Ground-state energy of soft matter in the plane with the dome-shaped repulsion max(0, 1 − (r/2.1)²)²

Identical classical particles lie in the plane at mean density 1, with the pair energy v(r) = max(0, 1 − (r/2.1)²)². They may coincide. Bound e₀, the infimum of the energy per particle e over all periodic configurations, with any cell and any number of particles in it.

Bounds are rounded outwards (lower ones down, upper ones up) after allowing for numerical error, which can move even a round value. Unless stated otherwise, gaps come from the printed bounds.

Poisson summation gives, for any smooth and rapidly falling radial h,
e = [ĥ(0) − h(0)]/2 + ½ Σ n (v − h)(r) + ½ Σ m ĥ(k),
where n is the mean number of partners at distance r, m ≥ 0 is the Bragg intensity at |k| > 0 (1 for each reciprocal vector of a lattice), and transforms use exp(−2πik·x). The first term is Cohn and Kumar's bound if h ≤ v and ĥ ≥ 0. Numerically v̂(0) = 4.6181, and v̂ dips to −0.14 at k = 0.58, so h = v isn't allowed. The triangular crystal has its first Bragg shell at 1.075, and putting that at the dip would take (1.075/0.58)² = 3.4 particles per site.

The best trial crystal from a wider scan, and four of its rivals, with each pair on a site costing v(0) = 1. Both v and e use the unrounded r, and e covers all shells, with the tail bounded.
crystal | per site | first three r (n) on other sites | v(r) | e, at most
triangular | 3 | 1.861 (18), 3.224 (18), 3.722 (18) | 0.0460, 0, 0 | 1.4141
triangular | 4 | 2.149 (24), 3.722 (24), 4.298 (24) | 0, 0, 0 | 1.501
square | 4 | 2 (16), 2.828 (16), 4 (16) | 0.00864, 0, 0 | 1.570
square | 3 | 1.732 (12), 2.449 (12), 3.464 (12) | 0.102, 0, 0 | 1.614
square | 2 | 1.414 (8), 2 (8), 2.828 (8) | 0.299, 0.00864, 0 | 1.730
Thick alternating slabs of two crystals do better: triangular with 4 per site (volume 0.88 per particle, e ≤ 1.57364) and triangular with 3 per site (volume 1.11 per particle, e ≤ 1.14765). The lever rule gives them 11/23 and 12/23 of the particles, so e₀ ≤ 1.3514.

A certificate of degree 3. With x = 0.3πr² and y = πk²/0.3, the transform takes x, x², x³ times e⁻ˣ to 1 − y, 2 − 4y + y², 6 − 18y + 9y² − y³ times 0.3^(−1) e⁻ʸ. So
h = (0.999 + 0.105x + 0.211x² − 0.0751x³) e⁻ˣ has
ĥ = 0.3^(−1) (1.0754 + 0.4028y − 0.4649y² + 0.0751y³) e⁻ʸ.
Interval arithmetic proves h ≤ v and ĥ ≥ 0. It's nearly tight at r = 0 (v = 1.000, h = 0.9990), r = 2 (v = 0.008644, h = 0.008527) and k = 0.59 (ĥ = 0.00033). With ĥ(0) = 3.5847 it gives e₀ ≥ 1.292.

Higher degrees, verified in the same way, with the best of five widths. Gaps are relative to the correlation energy, 0.9577, by which the upper bound undercuts the 2.3091 of uncorrelated particles. The shells (uncertified) are the first with a weight over 0.001 in the relaxed optimum, the cheapest n, m ≥ 0 that obey Poisson's formula to that degree. No configuration need have them.
degree | x/πr² | r (n) | k (m) | lower bound | gap | seconds (for that width)
3 | 0.3 | 0 (2.42), 2.003 (21.4) | 0.586 (6.26) | 1.2964 | 5.7% | 0.05
7 | 0.3 | 0 (2.44), 1.996 (20.8), 3.565 (32.2) | 0.58 (6.03), 1.035 (9.35) | 1.3190 | 3.4% | 0.07
15 | 0.3 | 0 (2.45), 1.995 (20.7), 3.458 (20.9) | 0.579 (6), 1.003 (6.08) | 1.3216 | 3.1% | 0.1
27 | 0.4 | 0 (2.45), 1.995 (20.7), 3.456 (20.7) | 0.579 (6), 1.003 (6) | 1.3216 | 3.1% | 0.1
Degree 41 gave no better verified bound. So 1.3216 ≤ e₀ ≤ 1.3514.

The gap, from unrounded values, shell by shell in the best trial state (within a slab, m is multiplied by its density):
crystal, per site | shell | n or m | share of gap
triangular, 4 | r = 0 | 3 | under 0.1%
triangular, 4 | r = 2.016 | 24 | 4.1%
triangular, 4 | k = 0.573 | 6.82 | 1.4%
triangular, 4 | k = 0.992 | 6.82 | 0.1%
triangular, 3 | r = 0 | 2 | under 0.1%
triangular, 3 | r = 1.961 | 18 | 8.1%
triangular, 3 | k = 0.589 | 5.41 | 2.8%
triangular, 3 | k = 1.02 | 5.41 | 0.1%
The density difference between the slabs, which is intensity near k = 0, supplies 82.9%. Farther shells supply 0.5%.

The last h also proves e₀ ≥ 1.8216ρ − 0.5 at every density ρ. If no two particles are closer than r₀, h ≤ v is only needed beyond it, and degree 41 gives e ≥ 1.3227 for r₀ = 0.05, e ≥ 1.3260 for r₀ = 0.1 and e ≥ 1.3730 for r₀ = 0.2. So no configuration that keeps all particles 0.2 apart can reach e₀.